Weighted clusters for a compass-type model on the J₁–J₂ pyrochlore lattice, K = (−1, −0.4)

Spins 1/2 with Pauli matrices σ = (X, Y, Z) sit on the infinite J₁–J₂ pyrochlore lattice. Its 3D cell has four sites (A1 to A4), and A2(−1,0,0) is A2 shifted by (−1,0,0) cells. Each cell's 36 bonds form two symmetry classes:
class 1, K₁ = −1: x-bonds A1–A2, A1–A2(−1,0,0), A1–A3, A1–A3(0,0,−1), A1–A4, A1–A4(0,1,0), A2–A3(1,0,0), A2–A3(0,0,−1), A2–A4(1,0,0), A2–A4(0,1,0), A3–A4, A3–A4(0,1,1) (first neighbours, making a connected net)
class 2, K₂ = −0.4: y-bonds A1–A2(0,−1,0), A1–A2(0,0,1), A1–A2(−1,1,0), A1–A2(−1,0,−1), A1–A3(1,0,0), A1–A3(0,1,0), A1–A3(−1,0,−1), A1–A3(0,−1,−1), A1–A4(1,0,0), A1–A4(0,0,−1), A1–A4(−1,1,0), A1–A4(0,1,1), A2–A3, A2–A3(0,1,0), A2–A3(1,0,−1), A2–A3(1,−1,−1), A2–A4, A2–A4(0,0,−1), A2–A4(1,1,0), A2–A4(1,1,1), A3–A4(0,1,0), A3–A4(0,0,1), A3–A4(−1,1,0), A3–A4(1,0,1) (second neighbours, making a connected net)
H = Σ K σᵞᵢσᵞⱼ counts each bond once. Here γ is the bond's own axis. Bound the ground-state energy per site, e.

Bounds are rounded outwards (lower ones down, upper ones up), and a tiny safety margin can shift even round values. Unless stated otherwise, gaps and percentages come from the printed numbers.

Let k₁, k₂ be the means of ⟨σᵞσᵞ⟩ over each class. Then e = −3k₁ − 2.4 k₂. A site's half of its bonds splits by axis into anticommuting sums, with norms (3, 2.4) at A1. Their squares add, so e ≥ −√(3² + 2.4²) ≥ −3.8419.

Any state bounds e from above. These repeat a unit along the given cell vectors, perhaps with commuting or disjoint gates on top, so that interval arithmetic can evaluate them on the infinite lattice.
optimized unit | repeated by | e ≤
four unentangled spins | (1,0,0) (0,1,0) (0,0,1) | −3 + 10⁻⁶
four spins with 36 commuting gates exp(−iθSᶻSᶻ), one a bond, in local axes | (1,0,0) (0,1,0) (0,0,1) | −3.0412
one 16-site cluster | (1,0,2) (1,0,0) (1,−2,0) | −3.0117
one 16-site cluster joined by three 4-site gates | (1,1,1) (1,−1,1) (1,−1,−1) | −3.0166

For Anderson's cluster bound, spread one cell's total couplings, −12 for k₁ and −9.6 for k₂, over the matching terms in a cluster, to make an operator W. Averaged over its symmetry copies, ⟨W⟩ = 4e in the ground state, so e ≥ λ/4 for its lowest eigenvalue λ. The weights can be tuned, and other terms added with weights that cancel over equivalent places, since neither changes that average. These are six of 50 clusters tried with tuned weights, each the best trade-off of bound and simplicity in its size range, except III, picked as a weaker contrast:
I, a triangle with two of its 33 neighbours: A1, A2, A4, A2(0,−1,0), A4(1,0,0)
II, a triangle with four of its 33 neighbours: A1, A2, A4, A2(0,−1,0), A4(1,0,0), A3(1,−1,0), A3(1,−1,−1)
III, A1 with six of its 18 neighbours: A1, A2, A3, A4, A2(−1,0,0), A3(0,0,−1), A4(0,1,0)
IV, a class-1 triangle with six of its 31 neighbours: A1, A2, A4(0,1,0), A3, A3(1,0,0), A3(0,1,0), A1(0,0,−1), A4(0,0,−1), A2(−1,0,−1)
V, a square with seven of its 42 neighbours: A1, A2, A1(1,−1,0), A2(0,−1,0), A4, A4(1,0,0), A3(0,−1,−1), A3(0,0,−1), A3(1,−1,−1), A1(0,−1,−1), A2(0,−1,−1)
VI, a class-1 bond with ten of its 26 neighbours and two further sites: A1, A2, A3(0,0,−1), A4(0,1,0), A3, A4, A3(1,0,0), A4(1,0,0), A3(1,−1,0), A4(1,0,1), A2(0,−1,0), A2(0,0,1), A1(1,−1,0), A1(1,0,1)

The table has certified lower bounds on e, with the number of free weights in brackets. The gap is from a row's best bound to the best trial state's energy, relative to that energy's magnitude, 3.0412.
cluster | sites | bonds by class | equal weights | tuned weights | added pair terms | added four-site terms | gap | seconds
I | 5 | 4+4 | −3.4891 | −3.4516 (3) | −3.3482 (9) | −3.3480 (24) | 10% | 0.1
II | 7 | 6+8 | −3.2714 | −3.2644 (6) | −3.2292 (21) | −3.2199 (84) | 5.9% | 0.8
III | 7 | 12+6 | −3.3681 | −3.3025 (1) | −3.2783 (3) | −3.2709 (6) | 7.6% | 0.2
IV | 9 | 9+12 | −3.2265 | −3.1992 (3) | −3.1691 (9) | −3.1674 (36) | 4.1% | 0.9
V | 11 | 15+20 | −3.1693 | −3.1593 (17) | −3.1467 (78) | not run | 3.5% | 13
VI | 14 | 23+28 | −3.1493 | −3.1298 (14) | −3.1126 (63) | not run | 2.3% | 54
On VI, tuned weights close 18% of the gap from −3.1493 and added pair terms 16%.

Number the sites of VI from 1 to 14. Each row's terms share its weight evenly.
for | terms | equal weight | mean in a ground state of that W | tuned weight
k₁ | 1–2 | −12/23 | 0.944 | −0.28
k₁ | 1–3, 1–4, 2–3, 2–4 | −48/23 | 0.952 | −0.39
k₁ | 1–5, 1–6, 2–7, 2–8 | −48/23 | 0.918 | −2.94
k₁ | 3–4 | −12/23 | 0.960 | 0.18
k₁ | 5–6, 7–8 | −24/23 | 0.897 | −2.86
k₁ | 5–12, 6–11, 7–14, 8–13 | −48/23 | 0.903 | −3.22
k₁ | 9–10 | −12/23 | 0.900 | −0.51
k₁ | 9–11, 9–13, 10–12, 10–14 | −48/23 | 0.905 | −1.3
k₁ | 11–13, 12–14 | −24/23 | 0.910 | −0.68
k₂ | 1–7, 1–8, 2–5, 2–6 | −48/35 | 0.136 | −1.87
k₂ | 1–11, 1–12, 2–13, 2–14 | −48/35 | 0.136 | −1.16
k₂ | 3–6, 3–8, 4–5, 4–7 | −48/35 | 0.145 | −1.05
k₂ | 5–10, 6–9, 7–10, 8–9 | −48/35 | 0.186 | −1.46
k₂ | 5–11, 6–12, 7–13, 8–14 | −48/35 | 0.182 | −1.61
k₂ | 5–14, 6–13, 7–12, 8–11 | −48/35 | 0.178 | −1.61
k₂ | 9–12, 9–14, 10–11, 10–13 | −48/35 | 0.184 | −0.84
Equal weights let k₁ be 0.897 on 5–6 but 0.960 on the equivalent 3–4. Tuning gives these two terms the weights −1.4 and 0.18, and both means become 0.928 in a mixture of the tuned W's lowest states. With these rounded weights, interval Cholesky factorization proves W ≥ −12.5208, so e ≥ −3.1302. The table's −3.1298 comes from a separate certificate, with the weights tuned to seven decimals.

That optimum still tells apart operators that the lattice makes equivalent. Added terms equalize the sets (a), (b) and (c) in turn, each the best of up to four tried, using 20 of the 49 further free weights.
set | added terms | mean just before its turn | weight
(a) | Y₁Y₂ | 0.058 | 0.017
(a) | Y₁Y₃, Y₁Y₄, Y₂Y₃, Y₂Y₄ | 0.089 | 0.253
(a) | Y₁Y₅, Y₁Y₆, Y₂Y₇, Y₂Y₈ | 0.070 | 0.275
(a) | Y₃Y₄ | 0.112 | 0.039
(a) | Y₅Y₆, Y₇Y₈ | 0.077 | −0.732
(a) | Y₆Y₁₁, Y₅Y₁₂, Y₈Y₁₃, Y₇Y₁₄ | 0.066 | −2.092
(a) | Y₉Y₁₀ | 0.083 | −0.52
(a) | Y₉Y₁₁, Y₁₀Y₁₂, Y₉Y₁₃, Y₁₀Y₁₄ | 0.087 | 1.893
(a) | Y₁₁Y₁₃, Y₁₂Y₁₄ | 0.073 | 0.867
(b) | X₁X₉, X₁X₁₀, X₂X₉, X₂X₁₀ | 0.925 | 0.272
(b) | X₃X₁₁, X₄X₁₂, X₃X₁₃, X₄X₁₄ | 0.928 | 1.016
(b) | X₅X₈, X₆X₇ | 0.916 | −1.674
(b) | X₇X₁₁, X₈X₁₂, X₅X₁₃, X₆X₁₄ | 0.921 | 0.169
(b) | X₁₂X₁₃, X₁₁X₁₄ | 0.925 | 0.217
(c) | Z₁Z₂ | −0.025 | 0.123
(c) | Z₁Z₃, Z₁Z₄, Z₂Z₃, Z₂Z₄ | −0.025 | 0.088
(c) | Z₁Z₅, Z₁Z₆, Z₂Z₇, Z₂Z₈ | −0.027 | 0.456
(c) | Z₃Z₄ | −0.048 | 0.002
(c) | Z₅Z₆, Z₇Z₈ | −0.032 | −0.795
(c) | Z₆Z₁₁, Z₅Z₁₂, Z₈Z₁₃, Z₇Z₁₄ | −0.033 | −1.679
(c) | Z₉Z₁₀ | −0.035 | −0.387
(c) | Z₉Z₁₁, Z₁₀Z₁₂, Z₉Z₁₃, Z₁₀Z₁₄ | −0.025 | 1.463
(c) | Z₁₁Z₁₃, Z₁₂Z₁₄ | −0.023 | 0.729
The 16 earlier weights are now 0.27, −1.052, −1.935, 0.006, −4.133, −3.747, −0.534, −0.92, 0.045, −1.811, −0.513, −1.366, −1.843, −1.632, −1.895, −0.54. With this rounding, W ≥ −12.4937, so e ≥ −3.1235, a gain of 0.0067. With unrounded weights, the three steps bring 12%, 41% and 48% of the gain (101% in all, owing to rounding). The table's −3.1126 comes from a separate certificate, with all 63 free weights tuned to seven decimals.

The best lower bound is the table's entry for VI with added pair terms, whose certificate isn't printed. So −3.1126 ≤ e ≤ −3.0412, which is 0.0412 to 0.1126 below the unentangled state's −3.
uncertified mean | optimum of cluster VI | best trial state | difference × coefficient in e
k₁ | 0.9318 | 0.9859 | −0.1623
k₂ | 0.1322 | 0.0348 | 0.2338
The last column adds up to 0.0715, which differs from cluster VI's gap of 0.0714 owing to rounding.

Retuning cluster V, without added terms, at other values of K₂ gives these bounds, beside its uncertified means:
K₂ | e ≥ | k₁ | k₂
−1 | −6.1346 | 0.09 | 0.98
−0.8 | −4.9734 | 0.13 | 0.96
−0.6 | −3.8523 | 0.21 | 0.89
−0.2 | −3.0329 | 0.99 | 0.06
0 | −3.0001 | 1.00 | 0.00
0.4 | −3.1151 | 0.96 | −0.09
Used as a trial state at another K₂, the original ground state has energy e + (6k₂)(K₂ + 0.4), which can't be below that row's bound. Since e ≤ −3.0412, K₂ = 0 gives k₂ ≥ (−3.0001 + 3.0412)/2.4 ≥ 0.017 and K₂ = −0.6 gives k₂ ≤ (−3.8523 + 3.0412)/(−1.2) ≤ 0.676.